Handy–Bessis bounds for the potential −5/r − 3r + 2r⁴ (two dimensions, ℓ = 1)

A particle in two dimensions has H = p² + V(r), with V = −5/r − 3r + 2r⁴ and ħ = 2m = 1. Its angular momentum is ℓ = 1. Bound the lowest level of this sector, E₀.

Bounds, including derived ones, are rounded outwards (lower ones down, upper ones up). Widths come from the printed numbers.

The reduced radial function u obeys −u″ + Uu = Eu, with U = 0.75r⁻² − 5r⁻¹ − 3r + 2r⁴, and vanishes at the origin like r^(3/2). The lowest state has no node, so μₜ = ∫rᵗ Gu dr, with G = r^(3/2), are the moments of a positive measure. For a test function Gh, (H − E)Gh = GR with
  R = −h″ − 3r⁻¹h′ + (2r⁴ − 3r − 5r⁻¹ − E)h.
At E = E₀, ∫GRu dr = 0. Taking h = rᵗ gives
  2μₜ₊₄ − 3μₜ₊₁ − Eμₜ − 5μₜ₋₁ − t(t + 2)μₜ₋₂ = 0
With μ₀ = 1, in terms of E, μ₁, μ₋₁, μ₂ and μ₃,
  μ₄ = 0.5E + 1.5μ₁ + 2.5μ₋₁
  μ₅ = 2.5 + 0.5Eμ₁ + 1.5μ₋₁ + 1.5μ₂
  μ₆ = 4 + 2.5μ₁ + 0.5Eμ₂ + 1.5μ₃
  μ₇ = 0.75E + 9.75μ₁ + 3.75μ₋₁ + 2.5μ₂ + 0.5Eμ₃

Their Hankel matrix must be positive, also when weighted by r⁻¹. For instance,
  μ₂μ₄ − μ₃² = 0.5Eμ₂ + 1.5μ₁μ₂ + 2.5μ₂μ₋₁ − μ₃² ≥ 0
  μ₃μ₅ − μ₄² = −0.25E² − 1.5Eμ₁ + 2.5μ₃ − 2.5Eμ₋₁ − 2.25μ₁² + 0.5Eμ₁μ₃ − 7.5μ₁μ₋₁ + 1.5μ₂μ₃ + 1.5μ₃μ₋₁ − 6.25μ₋₁² ≥ 0
Where that fails, some h has R > 0, which the integral above forbids at E₀. At E = −3.8,
  h = r⁴ − 8r³ + 26r² − 39.6r + 23.6
  h′ = 4r³ − 24r² + 52r − 39.6
  h″ = 12r² − 48r + 52
  R = 2r⁸ − 16r⁷ + 52r⁶ − 82.2r⁵ + 75r⁴ − 113.4r³ + 233.6r² − 231.28r + 79.68 + 0.8r⁻¹
R is positive for r > 0, with minimum 0.20 at r ≈ 1.00. As h > 0 too, the local energy E + R/h exceeds E, and E₀ > −3.8 (Barta).
At E = −2.5,
  h = r⁴ + 40r³ − 270r² + 575r − 405.4
  h′ = 4r³ + 120r² − 540r + 575
  h″ = 12r² + 240r − 540
  R = 2r⁸ + 80r⁷ − 540r⁶ + 1147r⁵ − 928.3r⁴ + 905r³ − 2624r² + 3403.7r − 1728.5 + 302r⁻¹
R is positive for r > 0, with minimum 1.4 at r ≈ 1.33. Here h changes sign at r ≈ 1.92. Kept only where h < 0, so that hR < 0, the test function is a trial state of energy below E, so E₀ < −2.5.
The table has the best bounds found as more moments are used, each with an exactly checked h. Diagonalization guides the search for E. The interval's width is relative to the first excitation energy in this sector, E₁ − E₀ ≈ 10.1.

moments up to | matrix size | E₀ | width | seconds
r⁴ | 3 | none | — | 0.02
r⁶ | 4 | ≥ −15.2 | — | 0.04
r⁸ | 5 | [−3.5, −2.57] | 0.092 | 0.05
r¹⁰ | 6 | [−2.823, −2.57] | 0.025 | 0.05
r¹² | 7 | [−2.815, −2.775] | 0.0040 | 0.06
r¹⁴ | 8 | [−2.7853, −2.776] | 9.2×10⁻⁴ | 0.08
r¹⁶ | 9 | [−2.7848, −2.78319] | 1.6×10⁻⁴ | 0.07
r²⁰ | 11 | [−2.783592, −2.783534] | 5.7×10⁻⁶ | 0.1
r²⁴ | 13 | [−2.7835514, −2.7835494] | 2.0×10⁻⁷ | 0.2

With moments up to r⁸: without the matrix weighted by r⁻¹, only E₀ ≥ −3.5 is found. Any positive factor may multiply both the measure and the test function, which changes the recursion. With moments up to r⁸, and factors scaled to the diagonalized state's size:

factor | E₀ | width
exp(−r) | [−3.12, −2.2] | 0.091
exp(−3r) | [−3.4, −2.37] | 0.10
exp(−7r) | [−4.7, 2.3] | 0.69
exp(−0.6r²) | [−3.21, −2.28] | 0.092
exp(−1.5r²) | [−3.11, −2.61] | 0.050
exp(−4r²) | [−338.8, 0.9] | 34

With the factor exp(−1.5r²),
  R = −h″ + (6r − 3r⁻¹)h′ + (2r⁴ − 9r² − 3r + 12 − 5r⁻¹ − E)h
  2μₜ₊₄ − 9μₜ₊₂ − 3μₜ₊₁ + [6(t + 2) − E]μₜ − 5μₜ₋₁ − t(t + 2)μₜ₋₂ = 0
At E = −2.81,
  h = r⁶ − 7r⁵ + 19r⁴ − 28.5r³ + 29.6r² − 18.16r + 10.88
  h′ = 6r⁵ − 35r⁴ + 76r³ − 85.5r² + 59.2r − 18.16
  h″ = 30r⁴ − 140r³ + 228r² − 171r + 59.2
  R = 2r¹⁰ − 14r⁹ + 29r⁸ + 3r⁷ − 39.99r⁶ − 155.49r⁵ + 565.25r⁴ − 710.445r³ + 436.636r² − 131.0496r + 15.1328 + 0.08r⁻¹
R is positive for r > 0, with minimum 0.0072 at r ≈ 0.843. Also h > 0, so E₀ > −2.81.
At E = −2.55,
  h = r⁴ + 30r³ − 110r² + 108.5r − 92
  h′ = 4r³ + 90r² − 220r + 108.5
  h″ = 12r² + 180r − 220
  R = 2r⁸ + 60r⁷ − 229r⁶ − 56r⁵ + 754.55r⁴ + 325r³ − 2592r² + 2605.675r − 1001.1 + 134.5r⁻¹
R is positive for r > 0, with minimum 0.71 at r ≈ 0.900. Here h changes sign at r ≈ 2.50, so E₀ < −2.55.

moments up to | E₀ with this factor | width | seconds
r⁴ | none | — | 0.02
r⁶ | [−6.8, −0.7] | 0.60 | 0.04
r⁸ | [−3.11, −2.61] | 0.050 | 0.04
r¹⁰ | [−2.803, −2.757] | 0.0046 | 0.06
r¹² | [−2.7854, −2.778] | 7.3×10⁻⁴ | 0.07
r¹⁴ | [−2.78381, −2.78331] | 5.0×10⁻⁵ | 0.08
r¹⁶ | [−2.783560, −2.783521] | 3.9×10⁻⁶ | 0.08
r²⁰ | [−2.7835503, −2.7835499] | 4.0×10⁻⁸ | 0.1

Perturbation theory about the Coulomb potential −9/r, whose lowest state is r^(3/2) exp(−3r), multiplies that state by 1 + h₁ + h₂ + …, with
  h₁ = (1440r + 95r² − 140r³ − 105r⁴ − 72r⁵)/1080
  h₂ = (134811775r² + 15980300r³ − 19614525r⁴ − 12219480r⁵ − 5091030r⁶ + 5126760r⁷ + 3382155r⁸ + 1254960r⁹ + 326592r¹⁰)/146966400
Its partial sums, of the terms as rounded, compare with the best bounds on E₀ as follows.

order | energy term | sum | (sum − nearer bound)/(E₁ − E₀)
0 and 1 | −46/27 ≈ −1.704 | −1.704 | 0.11
2 | ≈ −2.005 | −3.709 | −0.092
3 | ≈ 11.567 | 7.858 | 1.1
4 | ≈ −368.153 | −360.295 | −35

Let E* be the lowest level for ℓ = 2. With test functions r^(5/2) exp(−1.5r²) h,
  R = −h″ + (6r − 5r⁻¹)h′ + (2r⁴ − 9r² − 3r + 18 − 5r⁻¹ − E)h
  2μₜ₊₄ − 9μₜ₊₂ − 3μₜ₊₁ + [6(t + 3) − E]μₜ − 5μₜ₋₁ − t(t + 4)μₜ₋₂ = 0
  μ₄ = −9 + 0.5E + 1.5μ₁ + 2.5μ₋₁ + 4.5μ₂
  μ₅ = 2.5 − 12μ₁ + 0.5Eμ₁ + 2.5μ₋₁ + 1.5μ₂ + 4.5μ₃
  μ₆ = −34.5 + 2.25E + 9.25μ₁ + 11.25μ₋₁ + 5.25μ₂ + 0.5Eμ₂ + 1.5μ₃
At E = 2.66,
  h = r⁴ − 10r³ + 32r² − 27r + 26
  h′ = 4r³ − 30r² + 64r − 27
  h″ = 12r² − 60r + 64
  R = 2r⁸ − 20r⁷ + 55r⁶ + 33r⁵ − 166.66r⁴ − 191.4r³ + 739.88r² − 604.18r + 149.84 + 5r⁻¹
R is positive for r > 0, with minimum 0.94 at r ≈ 1.29. Also h > 0, so E* > 2.66.
At E = 2.93,
  h = r⁴ − 2r³ − 1.56r² + 2.44r − 5.36
  h′ = 4r³ − 6r² − 3.12r + 2.44
  h″ = 12r² − 12r − 3.12
  R = 2r⁸ − 4r⁷ − 12.12r⁶ + 19.88r⁵ + 48.39r⁴ − 88.42r³ − 23.3092r² + 117.2908r − 74.2552 + 14.6r⁻¹
R is positive for r > 0, with minimum 0.022 at r ≈ 1.07. Here h changes sign at r ≈ 2.56, so E* < 2.93.
Moments up to r²⁰ put E* in [2.8650318, 2.8650326], and E* − E₀ in [5.6485817, 5.6485829].